Diffusion coefficient of an exclusion process whose hops depend on four neighbours

Each site of an infinite chain is empty (0) or holds a particle (1). Strings of adjacent sites change at these rates:
001000 ⇌ 000100: 3 both ways
001001 ⇌ 000101: 1 both ways
001010 ⇌ 000110: 1 both ways
001011 ⇌ 000111: 1 both ways
011000 ⇌ 010100: 1 both ways
011001 ⇌ 010101: 1 both ways
011010 ⇌ 010110: 1 both ways
011011 ⇌ 010111: 5 both ways
101000 ⇌ 100100: 1 both ways
101001 ⇌ 100101: 1 both ways
101010 ⇌ 100110: 1 both ways
101011 ⇌ 100111: 5 both ways
111000 ⇌ 110100: 1 both ways
111001 ⇌ 110101: 5 both ways
111010 ⇌ 110110: 5 both ways
In equilibrium the sites are independent, and 0, 1 have probabilities 1/4, 3/4. Particles are conserved, so there is no gap: if nothing else is conserved, hydrodynamics predicts that a wave of small wave number k relaxes at the rate Dk². Bound the Green–Kubo coefficient D.

Bounds are rounded outwards (lower ones down, upper ones up). Percentages come from the printed bounds, and the one after “at least” is rounded down.

The density is 3/4, and the particle number's variance per site is χ = 3/16. By the Varadhan–Spohn formula, Dχ is the infimum of ΣPc(d + δG)². The sum is over the forward moves, of probability P, rate c and particle displacement d, and δG is the change in any weighted count G of local patterns. G = 0 gives Dχ ≤ (3/4096)(3) + (9/4096) + (9/4096) + (27/4096) + (9/4096) + (27/4096) + (27/4096) + (81/4096)(5) + (9/4096) + (27/4096) + (27/4096) + (81/4096)(5) + (27/4096) + (81/4096)(5) + (81/4096)(5) = 1827/4096, so D ≤ 609/256.

Upper bounds. Let N count a pattern, with * for any site. Scaling one count optimally removes b²/A, where b = ΣPc·d·δG and A = ΣPc·δG². For G = N(1*111) − N(111*1), the flux Pc, in units of 1/1048576, splits by (d, δG) as (1, −1): 98010, (1, 0): 333495, (1, 1): 34020, (1, 2): 2187. The distinct gains from a pattern of up to 5 sites that contains no 0, alone or less its mirror image:
G | b | A | D ≤
N(1**11) | −0.02266 | 0.4690 | 2.374
N(1*111) | −0.02843 | 0.2342 | 2.361
N(1**11) − N(11**1) | −0.04532 | 0.1191 | 2.287
N(1*111) − N(111*1) | −0.05685 | 0.1343 | 2.251
Together, N(1*111) − N(111*1), N(1*11) − N(11*1) and N(1**11) − N(11**1) have A = [[0.134256,81/1024,0.0631886], [81/1024,297/2048,−351/8192], [0.0631886,−351/8192,0.119116]] and b = (−0.0568542, 0, −0.0453186). The weights −A⁻¹b = (0.965, −0.633, −0.359) remove b·A⁻¹b, and give D ≤ 2.174.

Lower bounds. Take other reversible rates a, of either sign, on the same moves, such that forward minus backward rates in a window equal h(window less its last site) − h(window less its first). Then ΣPa·δG = 0 for every G, and Cauchy–Schwarz gives Dχ ≥ (ΣPad)²/Σ(Pa²/c).
With each rule padded to 6 sites, take a = 1 for 001001→000101, 2 for 001010→000110, 1 for 001011→000111, 2 for 011000→010100, 3 for 011001→010101, 2 for 011010→010110, 1 for 011011→010111, 1 for 101000→100100, 2 for 101001→100101, 3 for 101010→100110, 2 for 101011→100111, 1 for 111000→110100, 2 for 111001→110101, 1 for 111010→110110, and otherwise 0. Then h = [**1*1] + 2[**11*] − 2[**111] − [*1**1] − [*1*1*] + 2[*1*11] + 2[*11**] − 2[*111*] − [1**1*] + [1*1**] + 2[11*1*] − 2[111**], where brackets test a pattern. So Dχ ≥ (27/128)²/(63/256), and D ≥ 27/28.

Optimizing over all patterns, or all such rates, within a window:
sites | independent choices of a | D ≥ | D ≤ | seconds
2 | – | – | 2.379 | <0.01
3 | – | – | 2.379 | <0.01
4 | – | – | 2.379 | <0.01
5 | – | – | 2.174 | 0.01
6 | 3 | 0.9654 | 1.825 | 0.04
7 | – | – | 1.814 | 0.2
8 | 8 | 1.167 | 1.793 | 0.6
10 | 27 | 1.371 | – | 1

So 1.371 ≤ D ≤ 1.793, a width of 24% of the upper bound. The uncorrelated estimate G = 0 is too high by at least 32%. With the same rates at other densities (a on 8 sites, G on 7):
density | bound from G = 0 | D ≥ | D ≤
1/4 | 1.817 | 1.514 | 1.659
1/2 | 2.063 | 1.114 | 1.609
9/10 | 1.511 | 0.9837 | 1.285
27/28 | 0.6478 | 0.5370 | 0.6051